How a potential on H polarizes the rest of PH₂⁺

PH₂⁺ lies in the yz plane, with z pointing from P along the bisector of its two equal bonds. It has P–H = 1.44 Å and ∠HPH = 92°. Ĥ is the Coulomb Hamiltonian of 6 electrons (10 more are frozen) in 6 orbitals: 4a₁² 2b₂² 5a₁² of Hartree–Fock (RHF) in cc-pVDZ, and the 3 virtual combinations closest to the STO-3G space. Its rounded integrals define a finite-basis problem, not the continuum one. Energies are in Eh, with totals counted from E(RHF) = −341.529 Eh. The Fock levels are 4a₁ −1.135 (71% on P), 2b₂ −0.821 (53% on H), 5a₁ −0.727 (82% on P), 2b₁ −0.247 (100% on P), 3b₂ 0.070 (53% on P) and 6a₁ 0.160 (53% on H). Percentages are uncertified weights of orbitals on sets of like atoms and, below, of vectors in excitations i → a of the RHF determinant (only the largest are listed).

ψ is the lowest of 56 ¹A₁ states (in C₂v), with energy E₀. Let O_b be the number of valence electrons on atom b, in Löwdin-orthogonalized projections of the valence STO-3G functions. Adding −εO_a to Ĥ, where a is one of the H atoms, changes ⟨O_b⟩ by εR_b to first order. Bound R_b, first when b is one of the H atoms, 2 bonds away. Bounds are rounded outwards. Widths are taken from the printed bounds; other table entries, intermediate steps and diagnostics use unrounded values.

As an exception, the self-response's ratio to the uncoupled one comes from the printed numbers. Its range is rounded outwards.

R_b = 2⟨f|K⁻¹|g⟩, where K = Ĥ − E₀, and f and g are the parts of O_aψ and O_bψ orthogonal to ψ. An untimed diagonalization, then verified, supplies ψ and the gap in K ⪰ Δ for each symmetry in which f has a part:
symmetry | states | lowest state | Δ | f consists of | ‖f‖ | ‖g‖ | ⟨f, g⟩
¹A₁ | 55 | 90% 5a₁² → 2b₁² | 0.312 | 47% 2b₂ → 3b₂ and 31% 4a₁ → 6a₁ | 0.4351 | 0.4351 | 0.1893
¹B₂ | 44 | 84% 2b₂ 5a₁ → 2b₁² | 0.405 | 54% 2b₂ → 6a₁ and 27% 4a₁ → 3b₂ | 0.4535 | 0.4535 | −0.2056

For any x and y, with residuals r = f − Kx and s = g − Ky, J = ⟨f, y⟩ + ⟨x, s⟩ is off by ⟨r|K⁻¹|s⟩. As ‖2K⁻¹ − 1/Δ‖ ≤ 1/Δ, R_b lies in 2J + (⟨r, s⟩ ± ‖r‖‖s‖)/Δ, summed over symmetries (Barnsley–Robinson). With x = y = 0 this is (0.1893 ± 0.4351×0.4351)/0.312 + (−0.2056 ± 0.4535×0.4535)/0.405 ≈ [−1.02, 1.22]. Taking x = f/ω, with f's mean excitation energy ω = 0.783 and 0.723, and y likewise, gives −0.0850 + (0.007377 ± 0.08589×0.08589)/0.312 + (−0.004905 ± 0.07004×0.07004)/0.405 ≈ [−0.110, −0.037]. Later rows make J stationary in larger spaces: the span of O_cψ over all atoms c, or excitations of the determinant. Widths are relative to the uncertified R_b = −0.0805.
x and y | dimension | ms | 2J | centre shift | ± | R_b | relative width | R_a
x = y = 0 | 0 | 0.7 | 0 | 0.099 | 1.115 | [−1.02, 1.22] | 2780% | [0.00, 2.23]
x ∝ f, y ∝ g | 2 | 0.7 | −0.085 | 0.0115 | 0.0358 | [−0.110, −0.037] | 91% | [1.052, 1.124]
span of all O_cψ | 2 | 1 | −0.085 | 0.0115 | 0.0358 | [−0.110, −0.037] | 91% | [1.052, 1.124]
singles | 6 | 0.8 | −0.088 | 0.049 | 0.202 | [−0.25, 0.17] | 522% | [0.99, 1.40]
up to doubles | 33 | 1 | −0.088 | 0.049 | 0.178 | [−0.22, 0.14] | 447% | [1.00, 1.37]
up to triples | 65 | 1 | −0.0809 | 0.0019 | 0.0051 | [−0.085, −0.073] | 15% | [1.078, 1.089]
up to quadruples | 92 | 1 | −0.08089 | 0.00177 | 0.00367 | [−0.0828, −0.0754] | 9.2% | [1.0789, 1.0864]

The 2 vectors made from the correlated ψ give an interval 4.9 times narrower than the 33 excitations of the determinant.

For all atoms, beside the uncertified sum over uncoupled RHF orbitals:
b | bonds from H | ⟨f, g⟩ | uncoupled | x ∝ f, y ∝ g | span of all O_cψ | up to quadruples | first of all the trial spaces to fix the sign
H | 0 | 0.3950 | 1.012 | [1.052, 1.124] | [1.052, 1.124] | [1.0789, 1.0864] | x ∝ f, y ∝ g
P | 1 | −0.3787 | −1.012 | [−1.063, −0.967] | [−1.063, −0.967] | [−1.009, −0.998] | x ∝ f, y ∝ g
H | 2 | −0.0163 | 0.0002 | [−0.110, −0.037] | [−0.110, −0.037] | [−0.0828, −0.0754] | x ∝ f, y ∝ g

Alternation of the sign with the number of bonds provably fails at the H 2 bonds away. By the best bounds on R_a, the self-response is 1.06 to 1.08 times the uncoupled one.